The vertical singlet–triplet gap of isocyanuric acid, by partitioning

Isocyanuric acid, C₃H₃N₃O₃, is the planar ring NH–C(O)–NH–C(O)–NH–C(O), numbered 1 to 6 in that order, with O7 on C2, O8 on C4 and O9 on C6. The ring atoms lie on a circle in the yz plane, with z pointing from its centre to N1 and numbers increasing from +z towards +y, and outside bonds are radial. Its bonds, and their symmetric copies, are N1–C2 = 1.39, C2–O7 = 1.21 and N–H = 1.01 Å. Ĥ is the Coulomb Hamiltonian of 12 π electrons (54 more are frozen) in 9 orbitals: π₁² π₂² π₃² π₄² π₅² π₆² of Hartree–Fock (RHF) in cc-pVDZ, and the 3 virtual π combinations closest to the STO-3G space. Its rounded integrals define a finite-basis problem, not the continuum one. Energies are in mEh, with totals counted from E(RHF) = −503.417 Eh. The Fock levels are π₁ −710, π₂ −612, π₃ −612, π₄ −463, π₅ −463, π₆ −445, π₇ 215, π₈ 215 and π₉ 343. Percentages are uncertified weights of vectors in excitations i → a of the RHF determinant (only the largest are listed). The active orbitals are then relaxed to minimize the mean energy of the two states below (CASSCF), and keep their names.

Bound G = E(triplet) − E(singlet) between the lowest states of each spin in these orbitals (labels in C₂v), from growing sets of perturbatively selected configurations. Bounds are rounded outwards. Widths are taken from the printed bounds; other table entries, intermediate steps and diagnostics use unrounded values.

As an exception, the bounds on G come from the printed bounds on the two energies. The Ritz bound U is rounded up.

Each set starts from the heaviest configuration in its spin's lowest state, as found by an untimed diagonalization. The kept configurations give a Ritz bound U, with residual r. Replacing Ĥ's block among the others by anything smaller gives a lower bound, as a small Schur complement. Two choices are a flat floor q, and a scaled diagonal U + κ(D − U), with D each configuration's mean energy. The best q and κ are found from that whole block, and proved by Cholesky factorizations. For small r, the scaled bound is usually about U − e₂/κ, where e₂ = Σr²/(D − U) is the second-order correction.

The singlet (1292 ¹A₁ states) starts from RHF's occupations. Its largest second-order terms are 4.45 (π₄ π₆ → π₇ π₉), 3.62 (π₅ π₆ → π₈ π₉) and 2.55 (π₃² → π₈²). With a residual norm of 280.93 and q = 317, the flat bound is 161.35 − √(155.65² + 280.93²) ≈ −159.9.
kept | ms | U | ‖r‖ | q | flat bound | e₂ | κ | scaled bound | state that limits κ
1 | 600 | 5.8 | 281 | 317 | −159.9 | 62.7 | 0.42 | −115.3 | 14% π₆² → π₈²
6 | 460 | −4.7 | 265 | 319 | −158.4 | 55.0 | 0.44 | −112.2 | 27% π₆ → π₈
24 | 470 | −33.1 | 204 | 333 | −128.7 | 30.0 | 0.48 | −92.2 | 22% π₆ → π₈
86 | 440 | −65.4 | 92.6 | 418 | −87.5 | 4.26 | 0.57 | −73.9 | 5.8% π₄ π₅ π₆ → π₇ π₈ π₉
242 | 480 | −68.9 | 58.2 | 1036 | −72.3 | 1.39 | 0.61 | −71.4 | 4.8% π₁ π₆² → π₇² π₈
581 | 970 | −70.32 | 21.5 | 1147 | −70.73 | 0.177 | 0.69 | −70.60 | 6.3% π₁ π₆² → π₇² π₈
With 242 kept, the scaled bound is 0.89 under the uncertified −70.506, and the flat one 1.8. Plain U − e₂ is no bound: with 1 kept it gives −56.9, above that −70.506.

The triplet (1692 ³A₁ states) starts from π₆ → π₈. Left outside is a state that is 52% π₅ → π₈, too low for a useful κ. With a residual norm of 308.76 and q = 223, the flat bound is 297.46 − √(74.46² + 308.76²) ≈ −20.2.
kept | ms | U | ‖r‖ | q | flat bound | e₂ | κ | scaled bound | state that limits κ
1 | 2700 | 372.0 | 309 | 223 | −20.2 | – | – | – | 52% π₅ → π₈
6 | 1100 | 269.8 | 274 | 498 | 80.7 | 80.5 | 0.31 | 99.2 | 11% π₄ π₅ → π₇ π₈
28 | 3200 | 225.1 | 234 | 520 | 88.6 | 39.7 | 0.35 | 125.9 | 11% π₄ π₅ → π₇ π₈
105 | 1000 | 202.6 | 182 | 591 | 119.2 | 22.2 | 0.44 | 151.1 | 11% π₃ π₄ → π₇ π₈
303 | 1200 | 183.1 | 96.4 | 705 | 161.9 | 5.32 | 0.60 | 173.2 | 4.8% π₃ π₅ π₆² → π₇² π₈²
767 | 1900 | 177.25 | 27.8 | 1069 | 176.31 | 0.321 | 0.66 | 176.73 | 3.9% π₁ π₃ π₄ π₆ → π₇ π₈² π₉
With 303 kept, the scaled bound is 3.7 under the uncertified 176.905, and the flat one 15. Plain U − e₂ is no bound: with 6 kept it gives 189.3, above that 176.905. Ignoring the signs outside the kept 303, as Gershgorin's discs do, would cut κ from 0.60 to −0.88.

Factorizations show that no other symmetry of either spin in this space falls below its bound. Row by row, with the better lower bound, G lies in [−26.0, 487.3], [103.9, 382.0], [159.0, 317.3], [216.5, 276.5], [242.1, 254.5] and [247.05, 247.85]. The last is [6.722, 6.745] eV, with a width of 0.32% of the uncertified |G| = 247.4 mEh. In this space the singlet is lower, as row 2 is the first to show.